The vertical singlet–triplet gap of CH₂CHCHCHCHCHCHS, by partitioning

C₇H₈S is the planar all-trans zigzag CH₂–CH–CH–CH–CH–CH–CH–S, numbered 1 to 8 in that order. Its chain bonds lie in the yz plane at ±30° to +y, with the even atoms towards +z, and all its angles are 120°. It has C1–C2 = 1.35, C2–C3 = 1.45, C3–C4 = 1.37, C4–C5 = 1.44, C5–C6 = 1.37, C6–C7 = 1.44, C7–S8 = 1.65 and C–H = 1.09 Å. Ĥ is the Coulomb Hamiltonian of 8 π electrons (58 more are frozen) in 8 orbitals: π₁² π₂² π₃² π₄² of Hartree–Fock (RHF) in cc-pVDZ, and the 4 virtual π combinations closest to the STO-3G space. Its rounded integrals define a finite-basis problem, not the continuum one. Energies are in mEh, with totals counted from E(RHF) = −667.215 Eh. The Fock levels are π₁ −494, π₂ −445 (21% on C2), π₃ −375 (27% on S8), π₄ −290 (23% on S8), π₅ 92 (22% each on C7 and S8), π₆ 210, π₇ 322 and π₈ 396 (23% on C4). Percentages are uncertified weights of orbitals on atoms and, below, of vectors in excitations i → a of the RHF determinant (only the largest are listed). The active orbitals are then relaxed to minimize the mean energy of the two states below (CASSCF), and keep their names.

Bound G = E(triplet) − E(singlet) between the lowest states of each spin in these orbitals (labels in Cs), from growing sets of perturbatively selected configurations. Bounds are rounded outwards. Widths are taken from the printed bounds; other table entries, intermediate steps and diagnostics use unrounded values.

As an exception, the bounds on G come from the printed bounds on the two energies. The Ritz bound U is rounded up.

Each set starts from the heaviest configuration in its spin's lowest state, as found by an untimed diagonalization. The kept configurations give a Ritz bound U, with residual r. Replacing Ĥ's block among the others by anything smaller gives a lower bound, as a small Schur complement. Two choices are a flat floor q, and a scaled diagonal U + κ(D − U), with D each configuration's mean energy. The best q and κ are found from that whole block, and proved by Cholesky factorizations. For small r, the scaled bound is usually about U − e₂/κ, where e₂ = Σr²/(D − U) is the second-order correction.

The singlet (1764 ¹A′ states) starts from RHF's occupations. Its largest second-order terms are 6.62 (π₄² → π₅²), 6.60 (π₃ π₄ → π₅ π₆) and 4.00 (π₂ π₄ → π₅ π₇). With a residual norm of 248.53 and q = 47, the flat bound is 25.31 − √(21.69² + 248.53²) ≈ −224.2.
kept | ms | U | ‖r‖ | q | flat bound | e₂ | κ | scaled bound | state that limits κ
1 | 4000 | 3.7 | 249 | 47 | −224.2 | 80.3 | 0.08 | −214.2 | 29% π₄² → π₅²
6 | 3600 | −17.8 | 237 | 103 | −205.4 | 64.0 | 0.19 | −187.9 | 14% π₃ π₄ → π₅²
29 | 3700 | −55.3 | 193 | 112 | −204.4 | 36.3 | 0.28 | −165.8 | 6.1% π₄² → π₅ π₇
117 | 3600 | −91.9 | 116 | 244 | −148.7 | 9.56 | 0.38 | −123.2 | 4.9% π₂ π₄² → π₅² π₆
316 | 3100 | −99.8 | 78.5 | 290 | −160.7 | 3.88 | 0.43 | −111.3 | 3.5% π₁ π₃² → π₅² π₆
794 | 5600 | −104.1 | 37.5 | 416 | −107.7 | 0.794 | 0.56 | −105.8 | 3.1% π₁ π₃² → π₅² π₆
With 316 kept, the scaled bound is 6.2 under the uncertified −105.122, and the flat one 56. Plain U − e₂ is no bound: with 1 kept it gives −76.6, above that −105.122.

The triplet (2352 ³A′ states) starts from π₄ → π₅. Left outside is a state that is 41% π₃ → π₅, too low for a useful κ. With a residual norm of 239.60 and q = 18, the flat bound is 60.32 − √(42.32² + 239.60²) ≈ −183.0.
kept | ms | U | ‖r‖ | q | flat bound | e₂ | κ | scaled bound | state that limits κ
1 | 4400 | 102.7 | 240 | 18 | −183.0 | – | – | – | 41% π₃ → π₅
7 | 8200 | 65.1 | 229 | 100 | −152.0 | 70.0 | 0.08 | −138.7 | 28% π₁ → π₅
35 | 9200 | 32.2 | 197 | 107 | −151.5 | 43.4 | 0.18 | −112.3 | 29% π₄ → π₆
133 | 7500 | −2.1 | 144 | 166 | −124.2 | 18.9 | 0.31 | −67.9 | 23% π₁ → π₅
402 | 7300 | −20.5 | 97.9 | 295 | −63.1 | 7.13 | 0.44 | −41.1 | 2.2% π₂² π₄² → π₅² π₇ π₈
1064 | 11000 | −28.1 | 58.1 | 437 | −38.5 | 2.11 | 0.56 | −32.7 | 1.8% π₂² π₄² → π₅² π₆ π₈
With 402 kept, the scaled bound is 10 under the uncertified −30.917, and the flat one 32. Plain U − e₂ is no bound: with 7 kept it gives −4.9, above that −30.917. Ignoring the signs outside the kept 402, as Gershgorin's discs do, would cut κ from 0.44 to −1.80.

Row by row, with the better lower bound, G lies in [−186.7, 316.9], [−120.9, 253.0], [−57.0, 198.0], [24.0, 121.1], [58.7, 90.8] and [71.4, 77.7]. The last is [1.94, 2.12] eV, with a width of 8.5% of the uncertified |G| = 74.21 mEh. In this space the singlet is lower, as row 4 is the first to show.

Varying C3–C4, with new orbitals and about 45% kept:
C3–C4 | singlet | energy | triplet | energy | G
1.20 Å | ¹A′, 82% RHF's occupations | [−68.2, −66.7] | ³A′, 63% π₄ → π₅ | [16.6, 20.4] | [83.3, 88.6]
1.37 Å | ¹A′, 80% RHF's occupations | [−105.8, −104.1] | ³A′, 66% π₄ → π₅ | [−32.7, −28.1] | [71.4, 77.7]
1.50 Å | ¹A′, 77% RHF's occupations | [−91.6, −89.7] | ³A′, 67% π₄ → π₅ | [−33.9, −29.0] | [55.8, 62.6]
1.60 Å | ¹A′, 73% RHF's occupations | [−69.6, −67.6] | ³A′, 68% π₄ → π₅ | [−24.4, −19.6] | [43.2, 50.0]

So G falls at each step from 1.20 Å to 1.60 Å.